CH₅¹⁰⁺ as a pentagonal pyramid: a lower bound from the local energy of a combination of Slater functions

An electron moves around these fixed nuclei, with positions (x, y, z) in bohr:
  1: charge 6 at (0, 0, 0.003)
  2: charge 1 at (0.238, 0, −0.151)
  3: charge 1 at (0.074, 0.227, −0.151)
  4: charge 1 at (−0.193, 0.14, −0.151)
  5: charge 1 at (−0.193, −0.14, −0.151)
  6: charge 1 at (0.074, −0.227, −0.151)
E is the ground-state energy. In atomic units, without the constant repulsion between the nuclei, H = −∇²/2 + V, where V is the sum over the nuclei of −(charge)/(distance from the nucleus). Write Δ for ∇².
A variational calculation with many Gaussians gives E ≈ −34.780 (computed). The task is to prove a lower bound without a basis set.

Terms that are alike share a coefficient, and are written as sums:
  Σ is over all the nuclei
  Σ_A is over nucleus 1
  Σ_B is over nuclei 2, 3, 4, 5 and 6
  Σ_K is over the pairs (1, 2), (1, 3), (1, 4), (1, 5) and (1, 6), 0.28 apart
  Σ_L is over the pairs (2, 3), (2, 6), (3, 4), (4, 5) and (5, 6), 0.28 apart
  Σ_T is over the triples (1, 2, 3), (1, 2, 6), (1, 3, 4), (1, 4, 5) and (1, 5, 6)
Inside a sum, a, b and d are the electron's distances from the first, second and third nucleus. So |∇a| = 1 and Δa = 2/a, and c = ∇a·∇b is the cosine of the angle between the directions to the two nuclei. Also r² = x² + y² + z².

For a positive function P, which may have cusps but no kink across a surface, the local energy of φ = P is
  W = Hφ/φ = V − ΔP/(2P).
For any state ψ, integration by parts gives ⟨ψ|H − W|ψ⟩ = ∫|∇ψ − ψ∇φ/φ|²/2 ≥ 0, so E ≥ inf W (Barta's inequality). If P is a linear combination of fixed functions, W ≥ a given bound is one linear constraint on the coefficients for each point, so the best bound comes from linear programs, and needs no integrals. Only a few constraints are active. Adding a multiple of f to P changes W at the rate ((V − W)f − Δf/2)/P. The sum of these rates, weighted by the active constraints' Lagrange multipliers, is the rate at which the best bound starts to change, so it gives the coefficient's sign. The exception is an f that outgrows P far away, as a negative coefficient would then make P negative. Limits are for ε → 0⁺. Where W diverges, the constraint is that its leading coefficient is not negative, and the rates are those of that coefficient. The rates use the printed coefficients. Multipliers and optimized values are only computed. The multipliers add up to 1, apart from those where W diverges, and negligible ones are left out. “Proved” means that P > 0 and W ≥ the bound were verified for all configurations by interval arithmetic on boxes, with 1/r as a coordinate far away, and with each pole bounded through its coefficient. Proved bounds are rounded down, and the gaps and their percentages come from the bounds and E as printed.

Far away, W tends to −k²/2 if P falls off as exp(−kr), so the bound can only approach E if k ≤ √(−2E) ≈ 8.34. Start with equal orbitals on all the nuclei, P = Σ(exp(−8a)). At a nucleus, W has a pole with coefficient 8/P minus the charge. For one nucleus of each kind:
  nucleus 1: P ≈ 1.516, coefficient −0.723
  nucleus 2: P ≈ 1.370, coefficient 4.839
A negative pole leaves W unbounded below, so this gives no bound.

Each new term comes from a scan of simple ones, with exponents and constants sized from the variational calculation. Every candidate in turn is added, with all the coefficients roughly optimized, and is set aside if that fails or makes them very large. One of the rest is picked by how close its bound comes to the computed E, with a penalty for a long formula. The other candidates shown are sampled afterwards, favouring those that gain, but leaving out any that beat it or nearly tie. Pairs of the candidates shown are tried too, though some may be skipped. A pair is kept only if it looks clearly better than those tried that include the term picked and have no tiny coefficient. The search also tries dropping a term that it added earlier. These tries are reported only when they are adopted.

Round 1. About 80 candidates are tried for a term βf, including these:
  f = Σ_A(a² exp(−8a)), Δf = Σ_A((6 − 48a + 64a²) exp(−8a)). It outgrows P far away, so β ≥ 0.
  f = Σ_B(exp(−8a)), Δf = Σ_B((64 − 16/a) exp(−8a)).
  f = Σ_K((a − b) exp(−8a)), Δf = Σ_K((2/a − 2/b − 32 + 16b/a + 64a − 64b + 16c) exp(−8a)).
  f = z exp(−15√(0.05 + r²)), Δf = (225r²z/(0.05 + r²) + 15r²z/((0.05 + r²)√(0.05 + r²)) − 75z/√(0.05 + r²)) exp(−15√(0.05 + r²)).
  f = Σ_K(exp(−6.4a − 1.6b)), Δf = Σ_K((−12.8/a − 3.2/b + 2.56(17 + 8c)) exp(−6.4a − 1.6b)).
  f = Σ_L(exp(−7.5a − 7.5b)), Δf = Σ_L((−15/a − 15/b + 112.5(1 + c)) exp(−7.5a − 7.5b)).
With all the coefficients optimized again:
  f | best β | bound
  Σ_A(a² exp(−8a)) | no bound
  Σ_B(exp(−8a)) | −0.95 | −43.8
  Σ_K((a − b) exp(−8a)) | −0.70 | −61.0
  z exp(−15√(0.05 + r²)) | no bound
  Σ_K(exp(−6.4a − 1.6b)) | 13 | −38.3
  Σ_L(exp(−7.5a − 7.5b)) | −2.6 | −79.5
Keep Σ_K(exp(−6.4a − 1.6b)), so that P = Σ(exp(−8a)) + β Σ_K(exp(−6.4a − 1.6b)).
With β = 10, E ≥ −38.4 is proved, which leaves a gap of 3.6 to the computed E.
At the optimum, the active constraint is:
  (1) (0.08, 0.05, −0.31), 0.23 from nucleus 2: multiplier 1

Round 2. About 80 candidates are tried for a term γf, including these:
  f = Σ_A(a exp(−8a)), Δf = Σ_A((2/a − 32 + 64a) exp(−8a)). It outgrows P far away, so γ ≥ 0.
  f = Σ_K((b − a) exp(−8b)), Δf = Σ_K((−2/a + 2/b − 32 + 16a/b − 64a + 64b + 16c) exp(−8b)).
  f = Σ_L(exp(−7.5a − 7.5b)).
  f = Σ_K((a + b) exp(−4a − 4b)), Δf = Σ_K((2/a + 2/b − 32 − 8a/b − 8b/a + 32a + 32b − 16c + 32ac + 32bc) exp(−4a − 4b)). It outgrows P far away, so γ ≥ 0.
  f = Σ_A(a² exp(−8a)). It outgrows P far away, so γ ≥ 0.
  f = Σ_K((a − b)² exp(−4a − 4b)), Δf = Σ_K((4(a − b)/a − 8(a − b)²/a − 4(a − b)/b − 8(a − b)²/b + 4(1 − c) + 32(1 + c)(a − b)²) exp(−4a − 4b)).
With all the coefficients optimized again:
  f | rate at (1) | best γ | bound
  Σ_A(a exp(−8a)) | 0.055 | 14 | −37.7
  Σ_K((b − a) exp(−8b)) | 0.28 | 1.9 | −37.3
  Σ_L(exp(−7.5a − 7.5b)) | −0.35 | −0.59 | −38.2
  Σ_K((a + b) exp(−4a − 4b)) | 0.78 | 4.2 | −36.6
  Σ_A(a² exp(−8a)) | 0.028 | 64 | −37.4
  Σ_K((a − b)² exp(−4a − 4b)) | −0.065 | −11 | −37.5
Keep Σ_K((a + b) exp(−4a − 4b)), so that P = Σ(exp(−8a)) + β Σ_K(exp(−6.4a − 1.6b)) + γ Σ_K((a + b) exp(−4a − 4b)).
With γ = 4 and β = 11.4, E ≥ −36.62 is proved, which leaves a gap of 1.8.
At the optimum, the active constraints are:
  (1) (0.13, 0.04, −0.2), 0.13 from nucleus 2: multiplier 0.66
  (2) (0, 0, 0.09), 0.087 from nucleus 1: multiplier 0.34

Round 3. So far k = 8. Try other values in P = Σ(exp(−ka)) + β Σ_K(exp(−0.8ka − 0.2kb)) + γ Σ_K((a + b) exp(−0.5ka − 0.5kb)), optimizing the coefficients for each:
  k = 6: no bound
  k = 6.6: no bound
  k = 7.2: no bound
  k = 7.8: −36.70
  k = 8: −36.61
  k = 8.3: −36.62
So k stays at 8.

Round 4. About 80 candidates are tried for a term δf, including these:
  f = Σ_K(a exp(−8b)), Δf = Σ_K((2/a − 16a/b + 64a − 16c) exp(−8b)).
  f = z² exp(−8√(0.05 + r²))/(0.05 + r²), Δf = (2/(0.05 + r²) − 56z²/((0.05 + r²)√(0.05 + r²)) − 14z²/(0.05 + r²)² + 64r²z²/(0.05 + r²)² + 40r²z²/((0.05 + r²)²√(0.05 + r²)) + 8r²z²/(0.05 + r²)³) exp(−8√(0.05 + r²)).
  f = Σ_K((a + b)² exp(−4a − 4b)), Δf = Σ_K((4(a + b)/a − 8(a + b)²/a + 4(a + b)/b − 8(a + b)²/b + 4(1 + c) − 32(1 + c)(a + b) + 32(1 + c)(a + b)²) exp(−4a − 4b)). It outgrows P far away, so δ ≥ 0.
  f = Σ_K((b² − a²) exp(−15b)), Δf = Σ_K((30a²/b − 90b − 225a² + 60ac + 225b²) exp(−15b)).
  f = Σ_A(a² exp(−15a)), Δf = Σ_A((6 − 90a + 225a²) exp(−15a)).
With all the coefficients optimized again:
  f | rates at (1), (2) | weighted sum | best δ | bound
  Σ_K(a exp(−8b)) | −0.13, −0.17 | −0.14 | −1.4 | −36.48
  z² exp(−8√(0.05 + r²))/(0.05 + r²) | 0.12, 0.038 | 0.092 | 4.7 | −36.22
  Σ_K((a + b)² exp(−4a − 4b)) | −0.035, −0.30 | −0.13 | no gain (meaning under about 1% of what is left to gain)
  Σ_K((b² − a²) exp(−15b)) | 0.10, −0.0059 | 0.064 | 2.2 | −36.49
  Σ_A(a² exp(−15a)) | 0.0017, −0.0037 | −0.00014 | no gain
Keep z² exp(−8√(0.05 + r²))/(0.05 + r²), so that P = Σ(exp(−8a)) + β Σ_K(exp(−6.4a − 1.6b)) + γ Σ_K((a + b) exp(−4a − 4b)) + δz² exp(−8√(0.05 + r²))/(0.05 + r²).
With δ = 5, γ = 2.2 and β = 9, E ≥ −36.25 is proved, which leaves a gap of 1.5.
At the optimum, the active constraints are:
  (1) (0.15, 0.11, −0.16), 0.14 from nuclei 2 and 3: multiplier 0.38
  (2) (0.18, 0.13, −0.07), 0.16 from nuclei 2 and 3: multiplier 0.37
  (3) (0, 0, 0.08), 0.077 from nucleus 1: multiplier 0.25

Round 5. About 80 candidates are tried for a term ηf, including these:
  f = Σ_L(b² exp(−8a) + a² exp(−8b)), Δf = Σ_L((6 − 16b²/a + 64b² − 32bc) exp(−8a) + (6 − 16a²/b + 64a² − 32ac) exp(−8b)). It outgrows P far away, so η ≥ 0.
  f = Σ_A(exp(−8a)/(0.5 + a)), Δf = Σ_A((−16/(a(0.5 + a)) + 64/(0.5 + a) − 2/(a(0.5 + a)²) + 16/(0.5 + a)² + 2/(0.5 + a)³) exp(−8a)).
  f = Σ_L(b exp(−8a) + a exp(−8b)), Δf = Σ_L((2/b − 16b/a + 64b − 16c) exp(−8a) + (2/a − 16a/b + 64a − 16c) exp(−8b)).
  f = Σ_L(exp(−4a − 4b)), Δf = Σ_L((−8/a − 8/b + 32 + 32c) exp(−4a − 4b)).
  f = Σ_B(a² exp(−20a)), Δf = Σ_B((6 − 120a + 400a²) exp(−20a)).
One more from the sample is left out, because its weighted sum of rates is unreliable.
With all the coefficients optimized again:
  f | rates at (1), (2), (3) | weighted sum | best η | bound
  Σ_L(b² exp(−8a) + a² exp(−8b)) | −0.30, −0.14, −0.26 | −0.23 | no gain
  Σ_A(exp(−8a)/(0.5 + a)) | −0.409, −0.371, 1.08 | −0.023 | no gain
  Σ_L(b exp(−8a) + a exp(−8b)) | −0.69, −0.28, −0.75 | −0.55 | −0.72 | −35.90
  Σ_L(exp(−4a − 4b)) | 1.9, 0.85, −1.1 | 0.76 | 1.3 | −35.98
  Σ_B(a² exp(−20a)) | 0.018, 0.010, −0.0041 | 0.0095 | 34 | −36.03
Keep Σ_L(b exp(−8a) + a exp(−8b)), so that P = Σ(exp(−8a)) + β Σ_K(exp(−6.4a − 1.6b)) + γ Σ_K((a + b) exp(−4a − 4b)) + δz² exp(−8√(0.05 + r²))/(0.05 + r²) + η Σ_L(b exp(−8a) + a exp(−8b)).
With η = −0.7, δ = 3, γ = 2 and β = 7.2, E ≥ −35.93 is proved, which leaves a gap of 1.2.
At the optimum, the active constraints are:
  (1) (0.26, 0, −0.02), 0.13 from nucleus 2: multiplier 0.44
  (2) (0, 0, 0.09), 0.087 from nucleus 1: multiplier 0.43
  (3) (0.09, 0.04, −0.28), 0.20 from nucleus 2: multiplier 0.13

Round 6. About 80 candidates are tried for a term ζf, including these:
  f = Σ_L(exp(−6.4a − 1.6b) + exp(−1.6a − 6.4b)), Δf = Σ_L((−12.8/a − 3.2/b + 2.56(17 + 8c)) exp(−6.4a − 1.6b) + (−3.2/a − 12.8/b + 2.56(17 + 8c)) exp(−1.6a − 6.4b)).
  f = Σ_K((a − b)² exp(−4a − 4b)).
  f = Σ_K(exp(−8a − 4b)), Δf = Σ_K((−16/a − 8/b + 80 + 64c) exp(−8a − 4b)).
  f = Σ_K(a exp(−8b)).
  f = Σ_K((a − b) exp(−8a)).
  f = Σ_L((a − b) exp(−8a) + (b − a) exp(−8b)), Δf = Σ_L((2/a − 2/b − 32 + 16b/a + 64a − 64b + 16c) exp(−8a) + (−2/a + 2/b − 32 + 16a/b − 64a + 64b + 16c) exp(−8b)).
One more from the sample is left out, because its weighted sum of rates is unreliable.
With all the coefficients optimized again:
  f | rates at (1), (2), (3) | weighted sum | best ζ | bound
  Σ_L(exp(−6.4a − 1.6b) + exp(−1.6a − 6.4b)) | 1.6, −2.6, 0.87 | −0.30 | −0.27 | −35.78
  Σ_K((a − b)² exp(−4a − 4b)) | −0.055, 0.18, −0.092 | 0.041 | 2.4 | −35.82
  Σ_K(exp(−8a − 4b)) | −0.31, −0.32, −0.56 | −0.35 | −1.0 | −35.64
  Σ_K(a exp(−8b)) | 0.10, −0.26, 0.0018 | −0.068 | −0.34 | −35.88
  Σ_K((a − b) exp(−8a)) | 0.45, −1.7, 0.41 | −0.48 | −0.40 | −35.71
  Σ_L((a − b) exp(−8a) + (b − a) exp(−8b)) | −0.413, 0.134, 1.08 | 0.016 | no gain
Keep Σ_K(exp(−8a − 4b)), so that P = Σ(exp(−8a)) + β Σ_K(exp(−6.4a − 1.6b)) + γ Σ_K((a + b) exp(−4a − 4b)) + δz² exp(−8√(0.05 + r²))/(0.05 + r²) + η Σ_L(b exp(−8a) + a exp(−8b)) + ζ Σ_K(exp(−8a − 4b)).
With ζ = −1, η = −0.8, δ = 1.7, γ = 1.7 and β = 6.5, E ≥ −35.67 is proved, which leaves a gap of 0.89.
At the optimum, the active constraints are:
  (1) (0.2, 0, −0.05), 0.11 from nucleus 2: multiplier 0.55
  (2) (0, 0, −0.28), 0.27 from nuclei 2, 3, 4, 5 and 6: multiplier 0.23
  (3) (0, 0, 0.06), 0.057 from nucleus 1: multiplier 0.22

Round 7. About 70 candidates are tried for a term κf, including these:
  f = Σ_L(exp(−10a − 10b)), Δf = Σ_L((−20/a − 20/b + 200 + 200c) exp(−10a − 10b)).
  f = exp(−15√(0.05 + r²)), Δf = (225r²/(0.05 + r²) + 15r²/((0.05 + r²)√(0.05 + r²)) − 45/√(0.05 + r²)) exp(−15√(0.05 + r²)).
  f = Σ_T((a + b + d) exp(−2.7a − 2.7b − 2.7d)).
  f = Σ_L((a² − b²) exp(−15a) + (b² − a²) exp(−15b)), Δf = Σ_L((−90a + 30b²/a + 225a² − 225b² + 60bc) exp(−15a) + (30a²/b − 90b − 225a² + 60ac + 225b²) exp(−15b)).
  f = Σ_L((a + b) exp(−4a − 4b)), Δf = Σ_L((2/a + 2/b − 32 − 8a/b − 8b/a + 32a + 32b − 16c + 32ac + 32bc) exp(−4a − 4b)).
The rates are left out, because not all their weighted sums are reliable.
With all the coefficients optimized again:
  f | best κ | bound
  Σ_L(exp(−10a − 10b)) | −0.31 | −35.61
  exp(−15√(0.05 + r²)) | no gain
  Σ_T((a + b + d) exp(−2.7a − 2.7b − 2.7d)) | no gain
  Σ_L((a² − b²) exp(−15a) + (b² − a²) exp(−15b)) | 1.0 | −35.56
  Σ_L((a + b) exp(−4a − 4b)) | 2.2 | −35.41
Keep Σ_L((a + b) exp(−4a − 4b)), so that P = Σ(exp(−8a)) + β Σ_K(exp(−6.4a − 1.6b)) + γ Σ_K((a + b) exp(−4a − 4b)) + δz² exp(−8√(0.05 + r²))/(0.05 + r²) + η Σ_L(b exp(−8a) + a exp(−8b)) + ζ Σ_K(exp(−8a − 4b)) + κ Σ_L((a + b) exp(−4a − 4b)).
With κ = 2.2, ζ = −1.5, η = −1.2, δ = 0.5, γ = −0.5 and β = 5.4, E ≥ −35.43 is proved, which leaves a gap of 0.65.

In all, P = Σ(exp(−8a)) + 5.4 Σ_K(exp(−6.4a − 1.6b)) − 0.5 Σ_K((a + b) exp(−4a − 4b)) + 0.5z² exp(−8√(0.05 + r²))/(0.05 + r²) − 1.2 Σ_L(b exp(−8a) + a exp(−8b)) − 1.5 Σ_K(exp(−8a − 4b)) + 2.2 Σ_L((a + b) exp(−4a − 4b))
gives E ≥ −35.43. The gap is 1.9% of the binding energy, −E.